Checking a proposed bound for a compass model in a field on two triangles that share a side

Each site has a spin ½ with Pauli matrices X, Y, Z, and a string is a product of these. A bound on the lowest eigenvalue E₀ is claimed by adding the numbered lines. Is the proof sound, and is the claim true?
  (a) H = −Z₁Z₂ − X₁X₃ − 4Y₂Y₃ − X₂X₄ − Z₃Z₄ − Z₁ − Z₂ − Z₃ − Z₄
    (1) −Z₁ ≥ −1
    (2) −Z₂ ≥ −1
    (3) −Z₁Z₂ ≥ −1
    (4) −X₁X₃ − Z₃ ≥ −√2, as these anticommute
    (5) −Y₂Y₃ − X₂X₄ − Z₃Z₄ ≥ −√3, as these anticommute
    (6) −Z₄ ≥ −1
    Claim: E₀ ≥ −4 − √2 − √3
  (b) H = −3Y₁Y₂ − 3Z₁Z₃ − 3X₂X₃ − 3Z₂Z₄ − 3Y₃Y₄ − Y₁ − Y₂ − Y₃ − Y₄
    (1) −3Y₁Y₂ − Y₁ − Y₂ ≥ −3, as the strings commute, and their product keeps the three terms from all being negative
    (2) −3X₂X₃ − 3Z₁Z₃ − 3Y₃Y₄ ≥ −3√3, as these anticommute
    (3) −Y₃ ≥ −1
    (4) −3Z₂Z₄ − Y₄ ≥ −√10, as these anticommute
    Claim: E₀ ≥ −4 − 3√3 − √10
  (c) H = −Y₁Y₂ − X₁X₃ − 4Z₂Z₃ − 4X₂X₄ − 4Y₃Y₄ − X₁ − 2X₂ − X₃ − X₄ − 2Z₁ − Z₂ − Z₃ − Z₄
    (1) −4X₂X₄ − 2X₂ − X₄ ≥ −5, as one term is frustrated
    (2) −X₁ − 2Z₁ − Y₁Y₂ ≥ −√6, as these anticommute
    (3) −Z₂ ≥ −1
    (4) −X₃ − Z₃ ≥ −√2, as these anticommute
    (5) −X₁X₃ − 4Z₂Z₃ − 4Y₃Y₄ ≥ −√33, as these anticommute
    (6) −Z₄ ≥ −1
    Claim: E₀ ≥ −7 − √2 − √6 − √33

Proved bounds are rounded outwards (lower ones down, upper ones up). Percentages come from the rounded numbers as printed.

(a) Line by line:
(1) (−Z₁)² = 1, so the minimum is −1.
(2) (−Z₂)² = 1, so the minimum is −1.
(3) (−Z₁Z₂)² = 1, so the minimum is −1.
(4) (−X₁X₃ − Z₃)² = 2, so the minimum is −√2.
(5) (−Y₂Y₃ − X₂X₄ − Z₃Z₄)² = 3, so the minimum is −√3.
(6) (−Z₄)² = 1, so the minimum is −1.
The left sides add up to H − (−3Y₂Y₃), not to H. With the missing term bounded by its size, the argument proves only E₀ ≥ −1 − 1 − 1 − √2 − √3 − 1 − 3 = −7 − √2 − √3 ≥ −10.1463, against the claimed −4 − √2 − √3 ≈ −7.1463.

For an upper bound, start from the state with Z₁ = Z₂ = Z₃ = Z₄ = 1. With c = cos θ and s = sin θ, U = exp(iθG/2) has U†PU = cP + i·sPG if P anticommutes with G. Apply U in turn for
  G = X₂Y₃, c₁ = 21/29, s₁ = 20/29
  G = Y₂X₄, c₂ = 40/41, s₂ = −9/41
  G = X₁Y₃, c₃ = 40/41, s₃ = −9/41
Only products of the fixed strings have nonzero means in the starting state, so ⟨Z₁Z₂⟩ = ⟨Z₃Z₄⟩ = c₁c₂c₃ = 33600/48749, ⟨X₁X₃⟩ = −c₁s₃ = 189/1189, ⟨Y₂Y₃⟩ = s₁ = 20/29, ⟨X₂X₄⟩ = −c₁s₂ = 189/1189, ⟨Z₁⟩ = c₃ = 40/41, ⟨Z₂⟩ = c₁c₂ = 840/1189, ⟨Z₃⟩ = c₁c₃ = 840/1189, ⟨Z₄⟩ = c₂ = 40/41. This gives ⟨H⟩ = −33600/48749 − 189/1189 − 4·(20/29) − 189/1189 − 33600/48749 − 40/41 − 840/1189 − 840/1189 − 40/41 ≤ −7.8191. That is below the claimed bound, so the claim is false.

Hence −10.1463 ≤ E₀ ≤ −7.8191, a gap of 30% of the trial energy's depth below the spectrum's mean (at 0). Numerically (uncertified) E₀ ≈ −7.8353, so the lower bound has over 99% of the slack.

(b) Line by line:
(1) (−Y₁Y₂)(−Y₁) = Y₂, so when the first two terms are negative the third is negative too. The least value is −5, not −3.
(2) (−3X₂X₃ − 3Z₁Z₃ − 3Y₃Y₄)² = 27, so the minimum is −3√3.
(3) (−Y₃)² = 1, so the minimum is −1.
(4) (−3Z₂Z₄ − Y₄)² = 10, so the minimum is −√10.
The left sides add up to H. With line (1) corrected, the argument proves only E₀ ≥ −5 − 3√3 − 1 − √10 = −6 − 3√3 − √10 ≥ −14.3585, against the claimed −4 − 3√3 − √10 ≈ −12.3584.

For an upper bound, start from the state with Y₁ = Y₂ = Y₃ = Y₄ = 1. Apply U in turn for
  G = X₂Z₄, c₁ = 12/13, s₁ = −5/13
  G = X₁Z₃, c₂ = 12/13, s₂ = −5/13
  G = X₂Z₃, c₃ = 24/25, s₃ = 7/25
Then ⟨Y₁Y₂⟩ = ⟨Y₃Y₄⟩ = c₁c₂c₃ = 3456/4225, ⟨Z₁Z₃⟩ = −s₂ = 5/13, ⟨X₂X₃⟩ = c₂s₃ = 84/325, ⟨Z₂Z₄⟩ = −s₁c₃ = 24/65, ⟨Y₁⟩ = c₂ = 12/13, ⟨Y₂⟩ = c₁c₃ = 288/325, ⟨Y₃⟩ = c₂c₃ = 288/325, ⟨Y₄⟩ = c₁ = 12/13. This gives ⟨H⟩ = −3·(3456/4225) − 3·(5/13) − 3·(84/325) − 3·(24/65) − 3·(3456/4225) − 12/13 − 288/325 − 288/325 − 12/13 = −9771/845 ≤ −11.5633. That does not contradict the claim.

On any set of mutually anticommuting strings P, Σ⟨P⟩² ≤ 1, because the operator Σ⟨P⟩P has the mean Σ⟨P⟩² and squares to that same number. These inequalities can be added with weights. The weighted sets
  3 × {Y₁Y₂, Z₁Z₃, X₂X₃}
  1 × {Z₁Z₃, Y₁}
  1 × {Z₁Z₃, X₂X₃, Y₃}
  1 × {X₂X₃, Z₂Z₄, Y₂}
  1 × {Z₂Z₄, Y₄}
  3 × {X₂X₃, Z₂Z₄, Y₃Y₄}
add up to 3⟨Y₁Y₂⟩² + 5⟨Z₁Z₃⟩² + 8⟨X₂X₃⟩² + 5⟨Z₂Z₄⟩² + 3⟨Y₃Y₄⟩² + ⟨Y₁⟩² + ⟨Y₂⟩² + ⟨Y₃⟩² + ⟨Y₄⟩² ≤ 10. By Cauchy–Schwarz, with each squared coupling divided by its coefficient in that sum,
  ⟨H⟩² ≤ 10·(9/3 + 9/5 + 9/8 + 9/5 + 9/3 + 1 + 1 + 1 + 1) = 589/4,
so E₀ ≥ −√589/2 ≥ −12.1347. The claim is true, though its proof was not sound.

Hence −12.1347 ≤ E₀ ≤ −11.5633, a gap of 4.9% of the trial energy's depth below the spectrum's mean (at 0). Numerically E₀ ≈ −11.6570, so the lower bound has 84% of the slack.

(c) Line by line:
(1) (−X₂X₄)(−X₂) = X₄, so when the first two terms are negative the third is negative too. The least value is −7, not −5.
(2) (−X₁ − 2Z₁ − Y₁Y₂)² = 6, so the minimum is −√6.
(3) (−Z₂)² = 1, so the minimum is −1.
(4) (−X₃ − Z₃)² = 2, so the minimum is −√2.
(5) (−X₁X₃ − 4Z₂Z₃ − 4Y₃Y₄)² = 33, so the minimum is −√33.
(6) (−Z₄)² = 1, so the minimum is −1.
The left sides add up to H. With line (1) corrected, the argument proves only E₀ ≥ −7 − √6 − 1 − √2 − √33 − 1 = −9 − √2 − √6 − √33 ≥ −18.6083, against the claimed −7 − √2 − √6 − √33 ≈ −16.6083.

For an upper bound, take these blocks side by side (unnormalized, with Z = 1 on ↑):
  3|↑⟩ + |↓⟩ on site 1, with ⟨X₁⟩ = 3/5, ⟨Y₁⟩ = 0, ⟨Z₁⟩ = 4/5
  7|↑↑↑⟩ + 6|↑↑↓⟩ + 3|↑↓↑⟩ + 3|↓↑↑⟩ + 3|↓↑↓⟩ + 3|↓↓↑⟩ + |↓↓↓⟩ on sites 2, 3 and 4, with ⟨X₂⟩ = 48/61, ⟨Y₂⟩ = 0, ⟨Z₂⟩ = ⟨X₃⟩ = 33/61, ⟨Z₃⟩ = ⟨X₂X₄⟩ = 42/61, ⟨X₄⟩ = 54/61, ⟨Z₄⟩ = 15/61, ⟨Z₂Z₃⟩ = 34/61, ⟨Y₃Y₄⟩ = 24/61
A term's mean is the product of its parts' means in the blocks. This gives ⟨H⟩ = −(3/5)·(33/61) − 4·(34/61) − 4·(42/61) − 4·(24/61) − 3/5 − 2·(48/61) − 33/61 − 54/61 − 2·(4/5) − 33/61 − 42/61 − 15/61 = −827/61 ≤ −13.5573. That does not contradict the claim.

The weighted sets
  2 × {Y₁Y₂, X₁, Z₁}
  2 × {Y₁Y₂, X₂, Z₂}
  2 × {Y₁Y₂, X₁X₃, Z₁}
  1 × {Y₁Y₂, Z₂Z₃, X₂}
  8 × {Z₂Z₃, X₂X₄, Y₃Y₄}
  2 × {Y₃Y₄, X₃, Z₃}
  2 × {Y₃Y₄, X₄, Z₄}
add up to 7⟨Y₁Y₂⟩² + 2⟨X₁X₃⟩² + 9⟨Z₂Z₃⟩² + 8⟨X₂X₄⟩² + 12⟨Y₃Y₄⟩² + 2⟨X₁⟩² + 3⟨X₂⟩² + 2⟨X₃⟩² + 2⟨X₄⟩² + 4⟨Z₁⟩² + 2⟨Z₂⟩² + 2⟨Z₃⟩² + 2⟨Z₄⟩² ≤ 19. By Cauchy–Schwarz,
  ⟨H⟩² ≤ 19·(1/7 + 1/2 + 16/9 + 16/8 + 16/12 + 1/2 + 4/3 + 1/2 + 1/2 + 4/4 + 1/2 + 1/2 + 1/2) = 26543/126,
so E₀ ≥ −14.5141. The claim is true, though its proof was not sound.

Hence −14.5141 ≤ E₀ ≤ −13.5573, a gap of 7.1% of the trial energy's depth below the spectrum's mean (at 0). Numerically E₀ ≈ −13.6851, so the lower bound has 87% of the slack.